Exactly solvable pieces for the spin-3/2 Heisenberg model on the J₁–J₂–J₃ honeycomb lattice, J = (1, 3/4, 1/3)

Spins 3/2 sit on the infinite J₁–J₂–J₃ honeycomb lattice. Its 2D cell has two sites (A1, A2), and A2(−1,0) is A2 shifted by (−1,0) cells. Each cell's twelve bonds form three symmetry classes:
class 1, J₁ = 1: A1–A2, A1–A2(−1,0), A1–A2(0,−1) (first neighbours, making a connected net)
class 2, J₂ = 3/4: A1–A1(1,0), A1–A1(0,1), A1–A1(1,−1), A2–A2(1,0), A2–A2(0,1), A2–A2(1,−1) (second neighbours, making separate nets)
class 3, J₃ = 1/3: A1–A2(1,−1), A1–A2(−1,1), A1–A2(−1,−1) (third neighbours, making separate nets)
H = Σ J Sᵢ·Sⱼ counts each bond once, with ħ = 1. Bound the ground-state energy per site, e.

Decimal bounds are rounded outwards (lower ones down, upper ones up). Gaps and percentages come from the printed numbers.

Let cₖ be the mean of ⟨S·S⟩ over class k. The classes have 3/2, 3 and 3/2 bonds per site, so e = (3/2)c₁ + (9/4)c₂ + (1/2)c₃. An operator inequality on a small piece, averaged over its symmetry copies, constrains c₁, c₂ and c₃ in any state. Minimizing e under such constraints gives a lower bound. A piece's sites are numbered as listed, and a sum of spins shares its letter with its quantum number.

Single bonds allow −15/4 ≤ c₁, c₂, c₃ ≤ 9/4, so e ≥ −255/16, with the optimum c = (−15/4, −15/4, −15/4).

Stars.
(a) On the six-arm star {A1, A2, A2(−1,0), A2(0,−1), A2(1,−1), A2(−1,1), A2(−1,−1)}, K = S₂+…+S₇ and T = S₁+K give S₁·K = (1/2)T(T+1) − (1/2)K(K+1) − 15/8, with minimum −15 at (K, T) = (9, 15/2) (next −27/2 at (8, 13/2), then −12 at (7, 11/2)). Its bonds 1–2, 1–3, 1–4 (class 1) and 1–5, 1–6, 1–7 (class 3) give 3c₁ + 3c₃ ≥ −15, which the last optimum's −45/2 violates.
(b) On the nine-arm star {A1, A2, A1(1,0), A1(−1,0), A1(0,1), A1(0,−1), A2(−1,0), A2(0,−1), A1(1,−1), A1(−1,1)}, K = S₂+…+S₁₀ and T = S₁+K give S₁·K = (1/2)T(T+1) − (1/2)K(K+1) − 15/8, with minimum −87/4 at (K, T) = (27/2, 12) (next −81/4 at (25/2, 11), then −75/4 at (23/2, 10)). Its bonds 1–2, 1–7, 1–8 (class 1) and 1–3, 1–4, 1–5, 1–6, 1–9, 1–10 (class 2) give 3c₁ + 6c₂ ≥ −87/4, which the last optimum's −135/4 violates.
(c) On the twelve-arm star {A1, A2, A1(1,0), A1(−1,0), A1(0,1), A1(0,−1), A2(−1,0), A2(0,−1), A1(1,−1), A1(−1,1), A2(1,−1), A2(−1,1), A2(−1,−1)}, K = S₂+…+S₁₃ and T = S₁+K give S₁·K = (1/2)T(T+1) − (1/2)K(K+1) − 15/8, with minimum −57/2 at (K, T) = (18, 33/2) (next −27 at (17, 31/2), then −51/2 at (16, 29/2)). Its three class-1, six class-2 and three class-3 bonds give 3c₁ + 6c₂ + 3c₃ ≥ −57/2, which the last optimum's −45 violates.
By (a), (b) and (c), e = (1/8)(3c₁ + 3c₃) + (1/3)(3c₁ + 6c₂) + (1/24)(3c₁ + 6c₂ + 3c₃) ≥ −15/8 − 29/4 − 19/16 = −165/16, now at c = (−11/4, −9/4, −9/4).

Simplices.
(d) On the triangle {A1, A1(1,0), A1(1,−1)}, T = S₁+S₂+S₃ gives S₁·S₂ + S₁·S₃ + S₂·S₃ = (1/2)T(T+1) − 45/8, with minimum −21/4 at T = 1/2 (next −15/4 at 3/2, then −5/4 at 5/2). Its three bonds of class 2 give 3c₂ ≥ −21/4, which the last optimum's −27/4 violates.
(e) On the tetrahedron {A1, A2, A1(1,0), A1(0,1)}, T = S₁+S₂+S₃+S₄ gives S₁·S₂ + S₁·S₃ + S₁·S₄ + S₂·S₃ + S₂·S₄ + S₃·S₄ = (1/2)T(T+1) − 15/2, with minimum −15/2 at T = 0 (next −13/2 at 1, then −9/2 at 2). Its bonds 1–2, 2–3, 2–4 (class 1) and 1–3, 1–4, 3–4 (class 2) give 3c₁ + 3c₂ ≥ −15/2, which the last optimum's −15 violates.
(f) On the 6-site simplex {A1, A2, A1(1,0), A2(0,−1), A1(1,−1), A2(1,−1)}, T = S₁+…+S₆ gives (the sum of all pairs' products among S₁, S₂, S₃, S₄, S₅, S₆) = (1/2)T(T+1) − 45/4, with minimum −45/4 at T = 0 (next −41/4 at 1, then −33/4 at 2). Its six class-1, six class-2 and three class-3 bonds give 6c₁ + 6c₂ + 3c₃ ≥ −45/4, which the last optimum's −147/4 violates.
By (d), (e) and (f), e = (1/4)(3c₂) + (1/6)(3c₁ + 3c₂) + (1/6)(6c₁ + 6c₂ + 3c₃) ≥ −21/16 − 5/4 − 15/8 = −71/16, now at c = (−3/4, −7/4, 5/4).

Complete multipartite pieces gain nothing, as c = (−3/4, −7/4, 5/4) still satisfies all 28 inequalities kept for these pieces, which aren't listed here.

Pieces with weighted inner bonds.
(g) On the 6-site piece {A1, A2, A1(1,0), A1(0,1), A2(−1,0), A2(0,−1)}, K = S₁+S₂, L = S₃+S₄, M = S₅+S₆, N = L+M and T = K+N give 2K·N + 2S₅·S₆ + 2S₃·S₄ + 3S₁·S₂ = T(T+1) − N(N+1) + M(M+1) + L(L+1) + (1/2)K(K+1) − 105/4, with minimum −105/4 at (K, L, M, N, T) = (0, 0, 0, 0, 0), (3, 2, 2, 4, 1), (3, 2, 3, 5, 2) and (3, 3, 3, 6, 3) (next −101/4), up to swapping like groups of sites. Its five class-1 and six class-2 bonds, counted with their weights, give 11c₁ + 12c₂ ≥ −105/4, which the last optimum's −117/4 violates.
(h) On the three-triangle windmill {A1, A1(1,0), A1(0,1), A1(−1,0), A1(−1,1), A1(0,−1), A1(1,−1)}, K = S₂+S₃, L = S₄+S₅, M = S₆+S₇, N = K+L+M and T = S₁+N give 4S₁·N + 3S₆·S₇ + 3S₄·S₅ + 3S₂·S₃ = 2T(T+1) − 2N(N+1) + (3/2)M(M+1) + (3/2)L(L+1) + (3/2)K(K+1) − 165/4, with minimum −195/4 at (K, L, M, N, T) = (1, 1, 1, 3, 3/2), (1, 1, 2, 4, 5/2), (1, 2, 2, 5, 7/2) and (2, 2, 2, 6, 9/2) (next −183/4), up to swapping like groups of sites. Its nine bonds of class 2, counted with their weights, give 33c₂ ≥ −195/4, which the last optimum's −231/4 violates.
(i) On the 7-site piece {A1, A2, A1(1,0), A1(0,1), A2(0,−1), A1(1,−1), A2(1,−1)}, K = S₁+S₂+S₃, L = S₅+S₆+S₇, M = S₄+L and T = K+M give 8K·M + 11(S₅·S₆ + S₅·S₇ + S₆·S₇) + 11(S₁·S₂ + S₁·S₃ + S₂·S₃) = 4T(T+1) − 4M(M+1) + (11/2)L(L+1) + (3/2)K(K+1) − 495/4, with minimum −135 at (K, L, M, T) = (3/2, 1/2, 2, 1/2) and (5/2, 3/2, 3, 1/2) (next −261/2 at (3/2, 3/2, 3, 3/2)). Its seven class-1, eight class-2 and three class-3 bonds, counted with their weights, give 68c₁ + 70c₂ + 24c₃ ≥ −135, which the last optimum's −287/2 violates.
By (g), (h) and (i), e = (1/132)(11c₁ + 12c₂) + (185/8712)(33c₂) + (1/48)(68c₁ + 70c₂ + 24c₃) ≥ −35/176 − 12025/11616 − 45/16 = −47005/11616, now at c = (−375/484, −65/44, 5105/5808).

Trial states give upper bounds.
Point the spins in a plane, with A1 at 0°, A2 at 75°, and turn them by 150° and 255° per cell along the two axes. Then c₁ = (3/2)cos 75° + (3/4)cos 180°, c₂ = (3/2)cos 105° + (3/4)cos 150° and c₃ = (3/2)cos 30° + (3/4)cos 180°, so e ≤ −2.6030.
Put the whole cell up, reversing with each step along the second axis. Then 1 of 3, 4 of 6 and 3 of 3 bonds are antiparallel, so c = (3/4, −3/4, −9/4) and e ≤ −27/16 = −1.6875.
On each antiparallel bond of class 1 or 2, with i up and j down, now apply exp(−2iθ SˣᵢSʸⱼ), and write s = sin θ, u = cos θ. These gates commute, and a partner of spin S shortens a site's mean spin by u^(2S). Summing 2S over a site's partners gives m = 15. With g = uᵐ⁻¹, a gated bond's ⟨S·S⟩ is multiplied by gᵢgⱼ + s(gᵢ + gⱼ), and any other's by u^(2S) for each partner that its ends don't share:
  c₁ = (3/2)u¹⁸ − (3/4)u²⁸ − (3/2)su¹⁴
  c₂ = (3/4)u¹⁸ − (3/2)u²⁸ − 3su¹⁴
  c₃ = −(9/4)u³⁰
At s = 0.1, c ≈ (0.5789, −0.8976, −1.9351) and e ≤ −2.1188.
Or isolate the bond {A1, A2}, repeated in every cell. Rotation-averaged ground states make all other bonds vanish. So e ≤ (−15/4)/2 = −15/8 = −1.875.

Each row keeps the pieces above it, except in the last column. Gaps run from the exact fractions above to the −2.6030 of the coplanar state, relative to its magnitude.
pieces added | inequalities kept for these pieces (the strongest for each left side) | e ≥ | gap | e ≥ from these and single bonds
single bonds | 6 | −15.9375 | 512% | −15.9375
stars | 22 | −10.3125 | 296% | −10.3125
simplices | 7 | −4.4375 | 70% | −4.4375
complete multipartite pieces | 28 | −4.4375 | 70% | −5.2875
pieces with weighted inner bonds | 2442 | −4.0466 | 55% | −4.0466
The last column also rests on:
  4c₁ + 4c₂ + c₃ ≥ −45/4, from equal weights on the triangular bipyramid {A1, A2, A1(0,1), A1(1,0), A2(−1,0)}
  3c₁ + 5c₂ + c₃ ≥ −45/4, from equal weights on the triangular bipyramid {A1, A2, A1(1,0), A1(0,1), A1(1,−1)}
  5c₁ + 6c₂ + 2c₃ ≥ −63/4, from equal weights on the complete multipartite graph of 1 + 1 + 2 + 2 sites {A1, A2(−1,0), A2, A1(−1,0), A2(0,−1), A1(−1,1)}
  for complete multipartite pieces, e = (1/20)(4c₁ + 4c₂ + c₃) + (7/20)(3c₁ + 5c₂ + c₃) + (1/20)(5c₁ + 6c₂ + 2c₃) ≥ −9/16 − 63/16 − 63/80 = −423/80
Of the inequalities kept in all rows together, 2487 aren't printed above, as no bound in the table needs them.

So −4.0466 ≤ e ≤ −2.6030. The coplanar state, with c ≈ (−0.3618, −1.0377, 0.5490), leaves slack 9.8178 in (g), 14.5059 in (h) and 50.9346 in (i). Multiplied by 1/132, 185/8712 and 1/48, that is 5%, 21% and 74% of the gap of 1.4436. With e ≤ −2.6030, single bonds and the lettered inequalities force −3.023 ≤ c₁ ≤ 1.731; −1.478 ≤ c₂ ≤ 0.583.

Varying J₃ alone also uses:
  3c₃ ≥ −33/4, from equal weights on the three-arm star {A1, A2(1,−1), A2(−1,1), A2(−1,−1)}
  −3c₁ + 3c₂ ≥ −6, from weights 1 (2–3, 2–4, 3–4) and −1 (1–2, 1–3, 1–4) on the tetrahedron {A1, A2, A2(−1,0), A2(0,−1)}
The bound is then a broken line:
J₃ | optimal c | e ≥
0 to 6/17 | (−375/484, −65/44, 5105/5808) | −8685/1936 + (5105/3872)J₃
6/17 to 1/2 | (−5/8, −65/44, 5/11) | −375/88 + (15/22)J₃
1/2 to 5/8 | (23/44, −65/44, −81/44) | −447/176 − (243/88)J₃
5/8 to 2 | (3/4, −5/4, −11/4) | −27/16 − (33/8)J₃